Sturmian bounds for H₆⁵⁺ as a piece of the body-centred cubic lattice

Nuclei 1–6, each of charge 1, are fixed at (0,1,0), (1,0,1), (1,2,1), (2,1,0), (3,0,1) and (3,2,1), in units of 2.5/√3. An electron in ℝ³, at distances r₁, …, r₆ from them, has H = −½Δ − 1/r₁ − … − 1/r₆ in atomic units. We enclose its ground energy E.

Bounds are rounded outwards (lower ones down, upper ones up), and the ratios Mv/v up for E's lower bound and down for its upper one. Gaps and percentages of −E come from the printed bounds.

The point group Cs makes the sites within {2,3} and {5,6} equivalent. The table gives the distances Rᵢⱼ, the potential of the other charges Zⱼ, and ⟨H⟩ (rounded up) in each nucleus's own 1s orbital. Distances, overlaps and matrices are shown rounded, but used unrounded.
site | to 1 | to 2 | to 3 | to 4 | to 5 | to 6 | Σ Zⱼ/Rᵢⱼ | 1s energy
1 | 0 | 2.5 | 2.5 | 2.89 | 4.79 | 4.79 | 1.56 | −2.04
2 | 2.5 | 0 | 2.89 | 2.5 | 2.89 | 4.08 | 1.74 | −2.21
4 | 2.89 | 2.5 | 2.5 | 0 | 2.5 | 2.5 | 1.95 | −2.40
5 | 4.79 | 2.89 | 4.08 | 2.5 | 0 | 2.89 | 1.55 | −2.02
Site 4 gives E ≤ −2.40, and merging all 6 units of charge gives E ≥ −18.

In the inner product of −½Δ + k²/2, k/rᵢ = Σₙ Pᵢₙ/n, where Pᵢₙ projects on the n² Sturmians of shell n about site i (hydrogen orbitals, all with exponent k). So H ≥ −k²/2 exactly when K = Σ ZᵢPᵢₙ/n is at most k (Birman–Schwinger). Past shell N, replacing 1/n by 1/(N+1) raises K and gives a lower bound on E, while replacing it by 0 gives an upper bound. As Σₙ Pᵢₙ = 1, either leaves a finite matrix.

For N = 1, K ≤ 3 + ½Σ ZᵢPᵢ₁, and that sum's nonzero eigenvalues are those of Mᵢⱼ = S(Rᵢⱼ)Zⱼ, with the overlap S(R) = (1+kR)e^(−kR). For a positive v, the top one lies between the least and greatest (Mv)ᵢ/vᵢ (Collatz–Wielandt). At k = 3.55, S(2.5) = 0.0014 and the rest are under 0.0005. With v = 1 the greatest ratio is 1.006. So K ≤ 3 + 1.006/2 ≤ 3.55, and E ≥ −6.30125.
For the upper bound, K ≥ Σ ZᵢPᵢ₁. At k = 1.4, S(2.5) = 0.136, S(2.89) = 0.089, S(4.08) = 0.022 and S(4.79) = 0.0095. Here are M, with its columns summed over equivalent sites, and a v:
M | 1 | 2,3 | 4 | 5,6 | v | Mv/v
1 | 1 | 0.272 | 0.089 | 0.019 | 2 | 1.423
2 | 0.136 | 1.089 | 0.136 | 0.111 | 2 | 1.539
4 | 0.089 | 0.272 | 1 | 0.272 | 3 | 1.421
5 | 0.009 | 0.111 | 0.136 | 1.089 | 2 | 1.412
So K reaches 1.412 ≥ 1.4, and E ≤ −0.98.

More shells, with k tuned, give these bounds in interval arithmetic. Only functions invariant under Cs are needed, as the ground state is positive.
N | functions | tail 6/(N+1) | lower | upper | gap/(−E) | time
1 | 4 | 3 | −6.14 | −1.02 | 197% | 20 ms
2 | 18 | 2 | −3.62 | −1.53 | 80% | 20 ms
3 | 48 | 3/2 | −2.84 | −2.04 | 31% | 20 ms
4 | 100 | 6/5 | −2.68 | −2.39 | 11% | 30 ms
6 | 294 | 6/7 | −2.622 | −2.579 | 1.7% | 70 ms
8 | 648 | 2/3 | −2.612 | −2.594 | 0.69% | 0.3 s
11 | 1584 | 1/2 | −2.6079 | −2.6011 | 0.26% | 2.4 s
From N = 6 to 11 the gap falls like N^−3.0. The upper bound passes site 4's −2.40 by N = 6. An uncertified Ritz calculation in 294 Gaussians gives −2.6053.

A cut only misprices the weight beyond it. Here, uncertified, are the N = 11 trial state's weights ⟨Pᵢₙ⟩ in percent, the Gaussians' ⟨1/rᵢ⟩ = −∂E/∂Zᵢ, and the same derivative of the N = 2 lower bound.
site | n=1 | 2 | 3 | 4 | 5 | 6 | n>6 | ⟨1/rᵢ⟩ | at N=2
1 | 3.9 | 10.9 | 25.1 | 31.7 | 18.4 | 5.4 | 4.6 | 0.419 | 1.09
2 | 10.9 | 20.3 | 30.8 | 25.9 | 8.0 | 1.2 | 2.9 | 0.544 | 1.17
4 | 31.7 | 33.0 | 22.9 | 9.0 | 1.4 | 0.7 | 1.3 | 0.802 | 1.42
5 | 3.2 | 9.6 | 23.7 | 32.9 | 20.4 | 5.4 | 4.8 | 0.404 | 0.992
So ⟨−½Δ⟩ ≈ −2.605 + 0.419 + 2×0.544 + 0.802 + 2×0.404 ≈ 0.51. Cutting only some sites from 8 shells to 2 drops the lower bound from −2.612 to −2.914 for {5,6} (12% of −E), −2.782 for {2,3} (6.5%), −2.735 for {1} (4.7%) and −2.639 for {4} (1.0%).

Taking one nucleus away, with the others fixed, releases its repulsion less the rise in E:
removed | N | new E | repulsion lost | net energy released
1 | 16 | [−2.2427, −2.2405] | [1.5641, 1.5642] | [1.1967, 1.2058]
2 | 8 | [−2.169, −2.151] | [1.7377, 1.7378] | [1.280, 1.306]
4 | 10 | [−2.027, −2.016] | [1.9464, 1.9465] | [1.354, 1.373]
5 | 8 | [−2.256, −2.241] | [1.5466, 1.5467] | [1.179, 1.202]
Losing nucleus 4 provably releases most among these.